Li²⁺ in a slit ball: hypervirial bounds

In atomic units, H = −½∇² − 3/r acts in the 3D continuum region r < 0.25, 0 < φ < 2π, with ψ = 0 at r = 0.25 and ψ = 0 on the flat part of the boundary. The wave function is regular at r = 0. Use moments of the density to locate E, the lowest level with the angular factor (sin θ)^(1/2) sin(φ/2), and its force on the wall at r = R = 0.25, meaning −∂E/∂R at fixed potential. Levels are counted within that sector.

Bounds, including intermediate ones, are rounded outwards (lower ones down, upper ones up), and the e at which the search starts is rounded down. Gaps come from the printed numbers.

With r = 0.25x and e = 0.125E, u = r × (radial function) obeys −u″ + Qu = eu, where Q = (3/4)/x² − (3/2)/x. Let ∫u² dx = 1 and w = u′(1)². For g(0) = 0, the commutator with g∂ + ∂g gives ⟨Dg⟩ = g(1)w, where Dg = ½g‴ + 2(e − Q)g′ − Q′g. So
  g = x: w = 2e + (3/2)⟨1/x⟩
  g = x²: w = 4e⟨x⟩ − (3/2)⟨1/x⟩ + 9/2
  g = x³: w = 6e⟨x²⟩ + (15/2)⟨x⟩
  g = x⁴: w = 8e⟨x³⟩ + (15/2)⟨x⟩ + (21/2)⟨x²⟩
  g = x⁵: w = 10e⟨x⁴⟩ + 24⟨x²⟩ + (27/2)⟨x³⟩
  g = x⁶: w = 12e⟨x⁵⟩ + (105/2)⟨x³⟩ + (33/2)⟨x⁴⟩
  g = x⁷: w = 14e⟨x⁶⟩ + 96⟨x⁴⟩ + (39/2)⟨x⁵⟩
If Dg > 0 inside and g(1) ≤ 0, the two sides have opposite signs, so no level has that e. Dg is linear in e, so checking two energies excludes all between. The windows below are placed knowing the levels, from local-energy bounds.

Removing the wall at r = 0.25 lowers every level, to the Coulomb level n = 1/2 + 1 = 3/2, so E ≥ −3²/(2·1.5²) = −2.000. The search therefore starts at e = −1.

g = x − 3x² + 2x³ has g(1) = 0 and
  x·Dg = e(2x − 12x² + 12x³) + 6 − (27/2)x + 15x².
At e = −1 that is 6 − (31/2)x + 27x² − 12x³, whose coefficients of x^j(1 − x)^(3 − j) are 6, 5/2, 14, 11/2.
At e = 5 that is 6 − (7/2)x − 45x² + 60x³, which stays above 0.43 on 0 < x < 1, coming closest near x = 0.54.
This excludes −1 ≤ e ≤ 5.

g = x − 4x³ + 3x⁴ has g(1) = 0 and
  x·Dg = e(2x − 24x³ + 24x⁴) + 3/2 − (15/2)x² + (63/2)x³.
At e = 5 that is 3/2 + 10x − (15/2)x² − (177/2)x³ + 120x⁴, which stays above 0.98 on 0 < x < 1, coming closest near x = 0.54.
At e = 6 that is 3/2 + 12x − (15/2)x² − (225/2)x³ + 144x⁴, which stays above 0.26 on 0 < x < 1, coming closest near x = 0.57.
This excludes 5 ≤ e ≤ 6.

g = x + x² − 7x³ + 10x⁵ − 5x⁶ has g(1) = 0 and
  x·Dg = e(2x + 4x² − 42x³ + 100x⁵ − 60x⁶) + (9/2)x − (105/2)x² + 240x³ − (255/2)x⁴ − (165/2)x⁵.
At e = 6 that is (33/2)x − (57/2)x² − 12x³ − (255/2)x⁴ + (1035/2)x⁵ − 360x⁶, which stays above 4.1x on 0 < x < 1, coming closest near x = 0.46.
At e = 8 that is (41/2)x − (41/2)x² − 96x³ − (255/2)x⁴ + (1435/2)x⁵ − 480x⁶, which stays above 0.14x on 0 < x < 1, coming closest near x = 0.51.
This excludes 6 ≤ e ≤ 8.

g = x − x² − 110x³ + 514x⁴ − 878x⁵ + 651x⁶ − 177x⁷ has g(1) = 0 and
  x·Dg = e(2x − 4x² − 660x³ + 4112x⁴ − 8780x⁵ + 7812x⁶ − 2478x⁷) + 3 − (9/2)x + 3030x² − 15675x³ + (44649/2)x⁴ − (12501/2)x⁵ − (6903/2)x⁶.
At e = 20 that is 3 + (71/2)x + 2950x² − 28875x³ + (209129/2)x⁴ − (363701/2)x⁵ + (305577/2)x⁶ − 49560x⁷, which stays above 0.48 on 0 < x < 1, coming closest near x = 0.41.
At e = 27 that is 3 + (99/2)x + 2922x² − 33495x³ + (266697/2)x⁴ − (486621/2)x⁵ + (414945/2)x⁶ − 66906x⁷, which stays above 0.99 on 0 < x < 1, coming closest near x = 0.74.
This excludes 20 ≤ e ≤ 27.

Local-energy bounds show that the lowest level is the only one between e = 8 and 20, with the next Δ ≈ 33.7 higher. For each degree of g, linear programs extend chains of excluded windows inwards from those two values until the steps become small, each aimed part of the way to the known level and checked exactly. On what is left, any g with g(1) = 1 puts w between the extremes of Dg.
degree | new windows | e ≥ | e ≤ | gap/Δ | w ≥ | w ≤ | seconds
4 | 0 | 8 | 20 | 0.36 | 18 | 45 | 0.06
6 | 3 | 8 | 20 | 0.36 | 20 | 44 | 0.1
8 | 12 | 11.35 | 12.00 | 0.019 | 25.9 | 27.2 | 0.3
10 | 20 | 11.506 | 11.565 | 0.0018 | 26.20 | 26.31 | 0.6
12 | 11 | 11.543 | 11.554 | 3.3e-4 | 26.270 | 26.288 | 0.5
14 | 8 | 11.5483 | 11.5528 | 1.3e-4 | 26.2790 | 26.2866 | 0.6
16 | 10 | 11.5505 | 11.5524 | 5.6e-5 | 26.2827 | 26.2859 | 0.7
The best of these give 92.404 ≤ E ≤ 92.420, and the force w/(2R³) = w/0.03125 lies between 841.04 and 841.15.

The eigenfunction has e ≈ 11.55, ⟨1/x⟩ ≈ 2.121, ⟨x⟩ ≈ 0.5403 and ⟨x²⟩ ≈ 0.3208 (uncertified), so the first relation reads w ≈ 23.10 + 3.18 ≈ 26.3.